N-representability conditions beyond T1 and T2: 5 electrons in 6 orbitals of the radical cation of lithium acetylide

C₂HLi⁺, the radical cation of lithium acetylide (SMILES [Li]C#C, with its heavy atoms numbered from the left). It lies along z. Bond lengths in Å: Li–C2 2.08; C2–C3 1.19. We keep 5 electrons in 6 atom-centred combinations of ROHF/cc-pVDZ orbitals of the doublet, and freeze the other 10. They are 1 = sp(Li→C2), 2 = sp(C2→Li), 3 = px(C2), 4 = px(C3), 5 = py(C2), 6 = py(C3).

H = Σ h_pq E_pq + ½ Σ (pq|rs)(E_pq E_rs − δ_qr E_ps), where E_pq = a_p†a_q + b_p†b_q, and a and b annihilate up and down electrons. Our bounds are for this finite model, defined by these rounded integrals, with h_pq = h_qp, (pq|rs) = (qp|rs) = (rs|pq) and all others zero. All energies are in millihartree.
h11 = −1242, h22 = −2505, h33 = −2379, h44 = −2017, h55 = −2383, h66 = −2023, h12 = −240, h34 = −164, h56 = −170
(11|11) = 236, (11|22) = 280, (11|33) = 257, (11|44) = 188, (11|55) = 257, (11|66) = 189, (22|22) = 710, (22|33) = 583, (22|44) = 302, (22|55) = 584, (22|66) = 303, (33|33) = 644, (33|44) = 363, (33|55) = 578, (33|66) = 354, (44|44) = 629, (44|55) = 354, (44|66) = 566, (55|55) = 648, (55|66) = 366, (66|66) = 634
(12|12) = 9, (13|13) = 7, (14|14) = 1, (15|15) = 7, (16|16) = 1, (23|23) = 76, (24|24) = 5, (25|25) = 76, (26|26) = 5, (34|34) = 7, (35|35) = 34, (36|36) = 1, (45|45) = 1, (46|46) = 33, (56|56) = 8
(11|12) = 19, (11|34) = −2, (11|56) = −2, (22|12) = 19, (22|34) = −20, (22|56) = −19, (33|12) = 15, (33|34) = −7, (33|56) = −6, (44|12) = 12, (44|34) = −7, (44|56) = −5, (55|12) = 15, (55|34) = −7, (55|56) = −6, (66|12) = 12, (66|34) = −7, (66|56) = −5
(13|14) = 1, (13|23) = 8, (13|24) = −2, (14|23) = 2, (15|16) = 1, (15|25) = 8, (15|26) = −2, (16|25) = 2, (23|24) = −13, (25|26) = −13, (34|56) = 5, (35|46) = 5, (36|45) = 1

We want a narrow window on the energy E of the lowest doublet. What should we reach for if even the three-index conditions T1 and T2 aren't enough? The variational 2-RDM (two-electron reduced density matrix) lower bound, or bootstrap, is a semidefinite program. Its unknowns are the one- and two-body moments (expectation values), and it minimizes ⟨H⟩ under conditions that the true state meets. The moments that it finds, the minimizer, need not be those of any state. They can be taken real, and averaged over spin rotations and the changes of orbitals' signs that leave H unchanged. For an open shell, averaging over rotations makes the program smaller but the bound weaker. We start with the sum rules ⟨N⟩ = 5, ⟨E_pq N⟩ = 5⟨E_pq⟩ and ⟨S²⟩ = ¾, and with ⟨O†O⟩ ≥ 0 for every O that removes two electrons (the P condition), adds two (Q) or moves one (G). Once we have added the three-index conditions, we set a target for the gap. At each step we try several further conditions, and keep the cheapest that meets the target, or else the cheapest that gains at least three quarters as much as the best.

For orbital 1, say, α1 = a1†a1, β1 = b1†b1, α1′ = 1 − α1, n1 = E11, q1 = n1 − 1, S1 is its spin, and s1 projects on single occupation. A configuration lists the number of electrons in each orbital. The upper bound comes from a trial state, here the lowest doublet eigenvector, at −7790.532. Its main configurations, with their weights rounded down, are 021101 25.5%, 021110 16.4%, 020210 10.0%, 111101 9.6%, 111110 9.0%, 022001 7.2%. Numbers are computed in floating point unless they are called proved. Proved bounds are rounded outwards. Unproved energies and gains can be off by 1 in their last digit, as we round them so that they add up. Working uses the printed numbers, an expectation value given without working uses the unrounded moments, and a 0 may be a small number rounded.

P, Q and G give −7811.314, which leaves a gap of 20.782. We show a few of the moments, rounded, in units of 10⁻³. We mostly pick ones that differ a lot from the trial state's, or that a test below depends on.
moment | meaning | trial state | minimizer
q3 | excess electrons in px(C2) | −72 | −291
q4 | excess electrons in px(C3) | 75 | −172
s5 | py(C2) singly occupied | 440 | 553
q5q6 | excess electrons in py(C2) times excess electrons in py(C3) | 0 | −180
S5·S6 | spin correlation of py(C2) and py(C3) | 0 | −257
E65 | an electron from py(C2) to py(C3) | 477 | 700
E32² | a pair from sp(C2→Li) to px(C2) | −35 | −112
Against the trial state, the minimizer changes the terms of H that move no electrons by −20.83. Among the others, it saves most on moving an electron from py(C2) to py(C3) (−90.48).

Erdahl's T1 condition is ⟨O†O + OO†⟩ ≥ 0 for any sum O of products of three annihilators. The three-body terms cancel. T2 is like T1, but for products of a creator followed by two annihilators. The negative eigenvalues of the whole T1 matrix, over spin orbitals, add up to −327 in those units, with most weight on products of the orbitals 234 (9%), 256 (9%), 236 (6%) and 245 (6%). Those of T2 add up to −1040, led by 3†34 (3%), 5†56 (3%), 2†25 (2%) and 2†23 (2%).

To find the numbered tests, we scan thousands of simple inequalities at the minimizer, and pick a few that it breaks, favouring short ones with a large estimated gain.

(1) X = −q5 − q6, or 2 less the electrons in py(C2) and py(C3), takes integer values, so X² ≥ X.
⟨X⟩ = ⟨−q5 − q6⟩ = −(−302) − (−176) = 478
⟨X²⟩ = ⟨2 − s5 − s6 + 2 q5q6⟩ = 2000 − 553 − 630 + 2(−180) = 457
⟨½X(X − 1)⟩ = ½(457) − ½(478) = −10.5, which is impossible. The trial state gives 5.9.

(2) X = α1 + α3 + β3 + α4 + β4 − α2′ − 1 takes integer values, so X(X − 1) ≥ 0.
⟨½X(X − 1)⟩ = ⟨1 − α1 + 2 α2′ − α3 − β3 − α4 − β4 − α1α2′ + α1α3 + α1β3 + α1α4 + α1β4 − α2′α3 − α2′β3 − α2′α4 − α2′β4 + α3β3 + α3α4 + β3α4 + α3β4 + β3β4 + α4β4⟩ = 1000 − 161 + 2(190) − 354 − 354 − 414 − 414 − 161 + 56 + 64 + 62 + 62 − 72 − 88 − 81 − 71 + 75 + 0 + 176 + 176 + 0 + 100 = −19, which is impossible. The trial state gives 2.4.

T2′ extends T2 by letting each of its two squares add its own single annihilators, on any of the same orbitals, to O.
Adding all of T1, which costs 2695, leaves 11.809. Adding all of T2′ as well, which costs 30201, leaves 2.357.

Step 1. Together they give −7792.889, which leaves a gap of 2.357. We set a target of 0.15. The unit is now 10⁻⁴.
moment | meaning | trial state | minimizer
q4 | excess electrons in px(C3) | 751 | −1731
q5q6 | excess electrons in py(C2) times excess electrons in py(C3) | 0 | −1769
S3·S4 | spin correlation of px(C2) and px(C3) | −4647 | −2488
S5·S6 | spin correlation of py(C2) and py(C3) | 0 | −2259
E65 | an electron from py(C2) to py(C3) | 4765 | 6919
Against the trial state, the minimizer changes the terms of H that move no electrons by −5.65. Among the others, it saves most on moving an electron from py(C2) to py(C3) (−87.27).

(3) X = −q5 − q6, or 2 less the electrons in py(C2) and py(C3), takes integer values, so X² ≥ X.
⟨X⟩ = ⟨−q5 − q6⟩ = −(−3215) − (−1943) = 5158
⟨X²⟩ = ⟨2 − s5 − s6 + 2 q5q6⟩ = 20000 − 5392 − 6014 + 2(−1769) = 5056
⟨½X(X − 1)⟩ = ½(5056) − ½(5158) = −51, which is impossible. The trial state gives 59. Mixing in 51/110 ≈ 46% of the trial state would repair it, so alone it can close at most that much of the gap.

(4) X = β1 + α3 + β3 + α4 + β4 − β2′ − 1 takes integer values, so X(X − 1) ≥ 0.
⟨½X(X − 1)⟩ = ⟨1 − β1 + 2 β2′ − α3 − β3 − α4 − β4 − β1β2′ + β1α3 + β1β3 + β1α4 + β1β4 − β2′α3 − β2′β3 − β2′α4 − β2′β4 + α3β3 + α3α4 + β3α4 + α3β4 + β3β4 + α4β4⟩ = 10000 − 1653 + 2(1733) − 3525 − 3525 − 4134 − 4134 − 1648 + 658 + 595 + 617 + 646 − 717 − 660 − 652 − 689 + 772 + 15 + 1674 + 1674 + 15 + 1121 = −84, which is impossible. The trial state gives 23.9.

We can ask that a few orbitals have a positive reduced density matrix, with only the electron numbers and spins that the other orbitals can complete. Its higher moments are new unknowns, shared with any other condition on those orbitals. Three-positivity is ⟨O†O⟩ ≥ 0 for every O with terms of degree one and three, with the three-body moments as new unknowns.
A condition's cost is its number of Lagrange multipliers: one for an equation or inequality, and r(r + 1)/2 for each spin block with r rows, which makes 2034 for P, Q and G. Its least eigenvalue is that of its matrix at the current minimizer, in the moments' units, with a row for each distinct product of operators. Its gain is the rise in the bound when we add it and solve again. A density matrix has a row for each allowed state. Higher moments are chosen to make the least eigenvalue as large as possible, even where kept conditions share them.
To search for good orbitals for a type and size of condition, we find its least eigenvalue on up to 20 sets, and try those where it is lowest. Other candidates may just take the orbitals of a numbered test.
condition | cost | least eigenvalue | gain
(3) alone | 1 | – | 0.051
density matrix of {2,5,6} | 104 | −3.4 | 0.183
density matrix of {1,2,3,4} | 846 | −1.5 | 0.237
density matrix of {1,2,5,6} | 846 | −1.5 | 0.242
density matrix of {2,3,5,6} | 846 | −1.5 | 0.253
density matrix of {2,4,5,6} | 846 | −1.5 | 0.304
density matrices of all triples | 2080 | −3.4 | 0.499
three-positivity on {3,4,5,6} | 5732 | −29 | 0.693
three-positivity on {1,3,4,5,6} | 21330 | −29 | 1.215
three-positivity on {2,3,4,5,6} | 21330 | −46 | 1.553
We keep three-positivity on {2,3,4,5,6}, and the gap falls to 0.804.

Step 2.
moment | meaning | trial state | minimizer
S1·S4 | spin correlation of sp(Li→C2) and px(C3) | 77 | 42
S2·S6 | spin correlation of sp(C2→Li) and py(C3) | 7 | −41
S3·S4 | spin correlation of px(C2) and px(C3) | −4647 | −2780
S5·S6 | spin correlation of py(C2) and py(C3) | 0 | −1895
E65 | an electron from py(C2) to py(C3) | 4765 | 6623

(5) Let T = S1 + S2, the spin of sp(Li→C2) and sp(C2→Li), and R = S − T. They must couple to spin ½, so T·S = ½(S² + T² − R²) is 0 if T² = 0, and otherwise has these ranges: T² = ¾, −¼ to ¾; T² = 2, −½ to 1. So T² + 3 T·S ≥ 0.
⟨T²⟩ = ⟨¾ s1 + ¾ s2 + 2 S1·S2⟩ = ¾(2980) + ¾(2981) + 2(−2223) = 24.75
⟨T·R⟩ = ⟨S1·S3 + S1·S4 + S1·S5 + S1·S6 + S2·S3 + S2·S4 + S2·S5 + S2·S6⟩ = −90 + 42 + (−88) + 26 + 82 + (−59) + 80 + (−41) = −48
With T·S = T² + T·R, ⟨T² + 3 T·S⟩ = ⟨4 T² + 3 T·R⟩ = 4(24.75) + 3(−48) = −45, which is impossible. The trial state gives 26.8.

The Brillouin conditions are ⟨[H, E_pq]⟩ = 0, which holds in any eigenstate.
condition | cost | least eigenvalue | gain
Brillouin conditions | 15 | – | 0.000
(5) for every choice of orbitals | 15 | – | 0.009
density matrix of {2,5,6} | 104 | −0.27 | 0.030
density matrix of {1,2,5,6} | 846 | −0.15 | 0.101
density matrix of {2,3,5,6} | 846 | −0.14 | 0.096
density matrix of {2,4,5,6} | 846 | −0.16 | 0.147
three-positivity on {1,2,3,4} | 5732 | −1.5 | 0.052
three-positivity on {1,2,3,4,5} | 21330 | −2.5 | 0.220
three-positivity on {1,2,3,4,6} | 21330 | −1.7 | 0.147
three-positivity on {1,3,4,5,6} | 21330 | 0.31 | 0.002
The last addition has cut the gain of three-positivity on {1,3,4,5,6} from 1.215 to 0.002. We keep three-positivity on {1,2,3,4,5}, and the gap falls to 0.584.

Step 3.
moment | meaning | trial state | minimizer
q4 | excess electrons in px(C3) | 751 | −1296
S3·S4 | spin correlation of px(C2) and px(C3) | −4647 | −2822
S5·S6 | spin correlation of py(C2) and py(C3) | 0 | −1833
E65 | an electron from py(C2) to py(C3) | 4765 | 6572
E32² | a pair from sp(C2→Li) to px(C2) | −347 | −597

condition | cost | least eigenvalue | gain
density matrix of {2,5,6} | 104 | −0.18 | 0.023
density matrix of {1,2,5,6} | 846 | −0.11 | 0.083
density matrix of {2,3,5,6} | 846 | −0.10 | 0.078
density matrix of {2,4,5,6} | 846 | −0.13 | 0.143
three-positivity on {1,2,5,6} | 5732 | −0.55 | 0.041
three-positivity on {1,2,3,5,6} | 21330 | −1.4 | 0.124
three-positivity on {1,2,4,5,6} | 21330 | −0.67 | 0.095
We keep the density matrix of {2,4,5,6}, and the gap falls to 0.441.

Step 4.
moment | meaning | trial state | minimizer
q4 | excess electrons in px(C3) | 751 | −1206
S3·S4 | spin correlation of px(C2) and px(C3) | −4647 | −2905
S5·S6 | spin correlation of py(C2) and py(C3) | 0 | −1757
E65 | an electron from py(C2) to py(C3) | 4765 | 6499
E32² | a pair from sp(C2→Li) to px(C2) | −347 | −585
Against the trial state, the minimizer changes the terms of H that move no electrons by −0.56. Among the others, it saves most on moving an electron from py(C2) to py(C3) (−70.24).

condition | cost | least eigenvalue | gain
density matrix of {1,2,4} | 104 | 0.01 | 0.003
density matrix of {1,2,3,6} | 846 | −0.05 | 0.023
density matrix of {1,2,4,6} | 846 | −0.02 | 0.035
density matrix of {1,2,5,6} | 846 | −0.06 | 0.069
three-positivity on {1,2,5,6} | 5732 | −0.74 | 0.027
three-positivity on {1,2,3,5,6} | 21330 | −1.5 | 0.090
three-positivity on {1,2,4,5,6} | 21330 | −0.90 | 0.064
We keep the density matrix of {1,2,5,6}, and the gap falls to 0.372.

We stop here, at our limit of four steps.

These four additions cost 44352, and fall short of the target. Leaving out each addition in turn would lose 1.030, 0.236, 0.129 and 0.069. With our additions but without T2′, the gap would be 0.375. For the member of the multiplet with Sz = S, which S₊ annihilates, instead of the average over rotations, P, Q, G, T1 and T2′ alone would leave 0.531.

For the conditions that we kept, the Lagrange multipliers write H as a constant plus terms with nonnegative expectation values (a sum-of-squares certificate, too long to print). Rounding them and the trial state, checking in exact arithmetic and rounding the result outwards proves −7790.905 ≤ E ≤ −7790.531.
Evaluating the certificate in the trial state shows where the remaining gap is, rounded so as to add up: 0.009 in all of T1, 0.012 in all of T2′, 0.224 in three-positivity on {2,3,4,5,6}, 0.080 in three-positivity on {1,2,3,4,5}, 0.037 in the density matrix of {2,4,5,6} and 0.010 in the density matrix of {1,2,5,6}. The other conditions have under 0.001 each.